LiH³⁺ in a hard spheroid

Let r₁ and r₂ be the distances from z = −0.5 and z = 0.5 on the axis. An electron is kept to r₁ + r₂ < 5, with ψ = 0 on the boundary and H = −½∇² − 1/r₁ − 3/r₂, in atomic units. Enclose E, the lowest level with L_z = 1, in the 3D continuum.

Bounds are rounded outwards (lower ones down, upper ones up), as are the least and greatest ratios before they are added. Gaps come from the printed numbers.

Removing the wall and merging the charges gives E ≥ −2.

With ξ, η = (r₁ ± r₂) and ψ = (x + iy) f(ξ)g(η), 2r₁r₂(H − ε)ψ/ψ = α(ξ) + β(η), where
  αf = (1 − ξ²)f″ − 4ξf′ − (½εξ² + 4ξ)f,
  βg = (η² − 1)g″ + 4ηg′ + (½εη² − 2η)g.
For positive f and g that vanish at the wall, min α + min β ≥ 0 proves E ≥ ε, and max α + max β ≤ 0 proves E ≤ ε, since (H − ε)ψ/ψ then has one sign (Barta). Put ξ = 1 + 4t in f and η = 1 − 2t in g, with derivatives in t from now on. When a quotient's numerator and denominator are expanded in t^j(1 − t)^(n − j), it is a weighted mean of the ratios of their coefficients.

At ε = −1.9:
  αf = −(½t + t²)f″ − (1 + 4t)f′ − (3.05 + 8.4t − 15.2t²)f, and a finite α needs f″(1) = −(10/3)f′(1),
  f = (1 − t)(34 − 93t + 122t² − 91t³ + 38t⁴ − 7t⁵) = 34 − 127t + 215t² − 213t³ + 129t⁴ − 45t⁵ + 7t⁶,
  α = (23.3 − 11.95t + 43.9t² − 498.85t³ + 1227.9t⁴ − 1303.05t⁵ + 636.4t⁶ − 106.4t⁷)/(34 − 93t + 122t² − 91t³ + 38t⁴ − 7t⁵),
  with ratios 23.3/34 ≈ 0.685, 151.15/145 ≈ 1.042, 461.5/278 ≈ 1.660, 356.9/314 ≈ 1.137, 248/224 ≈ 1.107, 136.6/100 ≈ 1.366, 29.5/26 ≈ 1.135, 11.25/3 ≈ 3.750.
  βg = −(t − t²)g″ − (2 − 4t)g′ − (2.95 − 7.8t + 3.8t²)g,
  g = 5 − 6t + 4t² − t³,
  β = (−2.75 + 8.7t − 25.6t² + 38.95t³ − 23t⁴ + 3.8t⁵)/(5 − 6t + 4t² − t³),
  with ratios −2.75/5 ≈ −0.550, −5.05/19 ≈ −0.266, −18.3/30 ≈ −0.610, −13.15/25 ≈ −0.526, −0.85/11 ≈ −0.077, 0.1/2 ≈ 0.050.
Since 0.68 − 0.61 > 0, E ≥ −1.9.

At ε = −1.3:
  αf = −(½t + t²)f″ − (1 + 4t)f′ − (3.35 + 10.8t − 10.4t²)f,
  f = (1 − t)(21 − 41t + 36t² − 16t³ + 3t⁴) = 21 − 62t + 77t² − 52t³ + 19t⁴ − 3t⁵,
  α = (−8.35 − 10.45t + 161.6t² − 394.6t³ + 417.15t⁴ − 198.8t⁵ + 31.2t⁶)/(21 − 41t + 36t² − 16t³ + 3t⁴),
  with ratios −8.35/21 ≈ −0.398, −60.55/85 ≈ −0.712, −15.9/146 ≈ −0.109, −19.7/138 ≈ −0.143, −26.8/76 ≈ −0.353, −4.25/23 ≈ −0.185, −2.25/3 ≈ −0.750.
  βg = −(t − t²)g″ − (2 − 4t)g′ − (2.65 − 6.6t + 2.6t²)g,
  g = 5 − 4t + t²,
  β = (−5.25 + 21.6t − 32.05t² + 17t³ − 2.6t⁴)/(5 − 4t + t²),
  with ratios −5.25/5 ≈ −1.050, 0.6/16 ≈ 0.038, 1.25/19 ≈ 0.066, −3.3/10 ≈ −0.330, −1.3/2 ≈ −0.650.
Since −0.10 + 0.07 < 0, E ≤ −1.3.

Polynomials fitted to flatten α and β do better, and are checked exactly. Numerical solutions guide the fits and each ε. The ranges are taken at ε ≈ E, and gaps are relative to the free level's binding 9/8 for charge 3. Degrees 2, 3 and 4 gave no enclosure.
degree | range of α | range of β | lower | upper | relative gap | seconds
6 | 0.039 | 4.6e-5 | −1.617 | −1.597 | 0.018 | 0.2
8 | 0.0059 | 1.6e-7 | −1.6070 | −1.6043 | 0.0024 | 0.2
11 | 2.0e-4 | 1.5e-11 | −1.605817 | −1.605729 | 7.8e-5 | 0.2
15 | 1.4e-6 | 5.0e-16 | −1.60577370 | −1.60577307 | 5.6e-7 | 0.2
α and β approach the separation constants 0.3745 and −0.3745 (uncertified).

Varying the wall's ξ:
wall's ξ | lower | upper
3.8 | −1.0824 | −1.0823
5 | −1.6058 | −1.6057
6.6 | −1.7582 | −1.7581
8.2 | −1.7828 | −1.7825